Solvable potentials from below for a cosh-type well in three-dimensional hyperbolic space

(a) A particle in three-dimensional hyperbolic space of curvature −1 has H = −∇² + V with V = 4 cosh²r + 10 sech⁴r (ħ²/2m = 1), where r is the distance from a fixed point. E₀ < E₁ < … are its levels among radial states. Bound the first levels from below, each by its own solvable potential, and enclose the spacing E₁ − E₀.
(b) As in (a), with V = 9 cosh²r + 10 sech⁴r.

Bounds are rounded outwards (lower ones down, upper ones up). Percentages and bounds on E₁ − E₀ come from the rounded numbers as printed.

(a) Here ∇²ψ = ψ″ + 2ψ′ coth r, with weight sinh²r. Put y = sech²r ∈ (0, 1], so that y′ = −2y tanh r, tanh²r = 1 − y and V = 4/y + 10y².

By the min–max principle, V ≥ V₀ + C everywhere puts each level at least C above the matching level of V₀. The best V₀ can differ for each n.

Level n = 0. The Pöschl–Teller potential V₀ = −6y has levels eₙ = 1 − (1 − 2n)² for n < 1/2, and a continuum from 1. Since
  y(V − V₀ − 27/2) = 4 − 27y/2 + 6y² + 10y³ = (y − 1/2)²(16 + 10y) ≥ 0
min–max gives E₀ ≥ 27/2.

Level n = 1. The Pöschl–Teller potential V₀ = −30y has levels eₙ = 1 − (4 − 2n)² for n < 2, and a continuum from 1. Since
  y(V − V₀ − 206/9) = 4 − 206y/9 + 30y² + 10y³ = (y − 1/3)²(36 + 10y) + 2y²/3 ≥ 0
min–max gives E₁ ≥ −3 + 206/9 = 179/9.

Level n = 2. The Pöschl–Teller potential V₀ = −56y has levels eₙ = 1 − (6 − 2n)² for n < 3, and a continuum from 1. Since
  y(V − V₀ − 239/8) = 4 − 239y/8 + 56y² + 10y³ = (y − 1/4)²(61 + 10y) + 3/16 ≥ 0
min–max gives E₂ ≥ −3 + 239/8 = 215/8.

Upper bounds. The eigenvalues of H on any two-dimensional subspace, its Ritz values, lie above E₀ and E₁ in turn. Take φ = sech⁴r and the orthogonal χ = (y − 2/3)φ. Matrix elements are taken as (g, Hh) = ∫(g′h′ + Vgh). Averaging over the normalized φ², ⟨yⁿ⁺¹⟩/⟨yⁿ⟩ = 2(n + 3)/(2n + 9), so ⟨1/y⟩ = 7/4, ⟨y⟩ = 2/3, ⟨y²⟩ = 16/33, ⟨y³⟩ = 160/429 and ⟨y⁴⟩ = 128/429. Then
  (φ, Hφ) = ⟨4/y + 16 − 16y + 10y²⟩ = 7 + 16 − 32/3 + 160/33 = 189/11
  (φ, Hχ) = ⟨−8/(3y) − 20/3 + 104y/3 − 92y²/3 + 10y³⟩ = −14/3 − 20/3 + 208/9 − 1472/99 + 1600/429 = 274/429
  (χ, Hχ) = ⟨16/(9y) + 16/9 − 316y/9 + 652y²/9 − 148y³/3 + 10y⁴⟩ = 28/9 + 16/9 − 632/27 + 10432/297 − 23680/1287 + 1280/429 = 1532/1287
  ‖χ‖² = ⟨4/9 − 4y/3 + y²⟩ = 4/9 − 8/9 + 16/33 = 4/99
The Ritz values solve (E − 189/11)(E − 383/13) = 18769/1859, so E₀ ≤ 3335/143 − √((878/143)² + 18769/1859) < 16.5 and E₁ ≤ 3335/143 + √((878/143)² + 18769/1859) < 30.3.

So 13.5 ≤ E₀ ≤ 16.5 and 19.8 ≤ E₁ ≤ 30.3, which gives 3.3 ≤ E₁ − E₀ ≤ 16.8. Numerically (not certified) the levels are 16.09, 27.17 and 40.71, so the lower bounds 13.5, 19.8 and 26.8 miss by 23%, 67% and 126% of the first spacing.

(b) Put y = sech²r ∈ (0, 1], so that y′ = −2y tanh r, tanh²r = 1 − y and V = 9/y + 10y².

Level n = 0. The Pöschl–Teller potential V₀ = −12y has levels eₙ = 1 − (2 − 2n)² for n < 1, and a continuum from 1. Since
  y(V − V₀ − 77/3) = 9 − 77y/3 + 12y² + 10y³ = (y − 3/5)²(23 + 10y) + (y − 5/6)² + 23/900 ≥ 0
min–max gives E₀ ≥ −3 + 77/3 = 68/3.

Level n = 1. The Pöschl–Teller potential V₀ = −42y has levels eₙ = 1 − (5 − 2n)² for n < 5/2, and a continuum from 1. Since
  y(V − V₀ − 204/5) = 9 − 204y/5 + 42y² + 10y³ = (y − 2/5)²(14 + 10y) + 36(y − 13/30)² ≥ 0
min–max gives E₁ ≥ −8 + 204/5 = 164/5.

Level n = 2. The Pöschl–Teller potential V₀ = −72y has levels eₙ = 1 − (7 − 2n)² for n < 7/2, and a continuum from 1. Since
  y(V − V₀ − 52) = 9 − 52y + 72y² + 10y³ = (y − 1/3)²(227/3 + 10y) + 3(y − 4/9)² ≥ 0
min–max gives E₂ ≥ −8 + 52 = 44.

Upper bounds. Take φ = sech⁵r and the orthogonal χ = (y − 8/11)φ. Averaging over the normalized φ², ⟨yⁿ⁺¹⟩/⟨yⁿ⟩ = 2(n + 4)/(2n + 11), so ⟨1/y⟩ = 3/2, ⟨y⟩ = 8/11, ⟨y²⟩ = 80/143, ⟨y³⟩ = 64/143 and ⟨y⁴⟩ = 896/2431. Then
  (φ, Hφ) = ⟨9/y + 25 − 25y + 10y²⟩ = 27/2 + 25 − 200/11 + 800/143 = 7411/286
  (φ, Hχ) = ⟨−72/(11y) − 101/11 + 585y/11 − 465y²/11 + 10y³⟩ = −108/11 − 101/11 + 4680/121 − 37200/1573 + 640/143 = 61/121
  (χ, Hχ) = ⟨576/(121y) + 16/121 − 6671y/121 + 12729y²/121 − 699y³/11 + 10y⁴⟩ = 864/121 + 16/121 − 53368/1331 + 1018320/17303 − 44736/1573 + 8960/2431 = 28840/22627
  ‖χ‖² = ⟨64/121 − 16y/11 + y²⟩ = 64/121 − 128/121 + 80/143 = 48/1573
The Ritz values solve (E − 7411/286)(E − 46865/1122) = 48373/5808, so E₀ ≤ 44873/1326 − √((57821/7293)² + 48373/5808) < 25.5 and E₁ ≤ 44873/1326 + √((57821/7293)² + 48373/5808) < 42.3.

So 22.6 ≤ E₀ ≤ 25.5 and 32.8 ≤ E₁ ≤ 42.3, which gives 7.3 ≤ E₁ − E₀ ≤ 19.7. Numerically (not certified) the levels are 25.17, 40.00 and 57.96, so the lower bounds 22.6, 32.8 and 44.0 miss by 17%, 49% and 94% of the first spacing.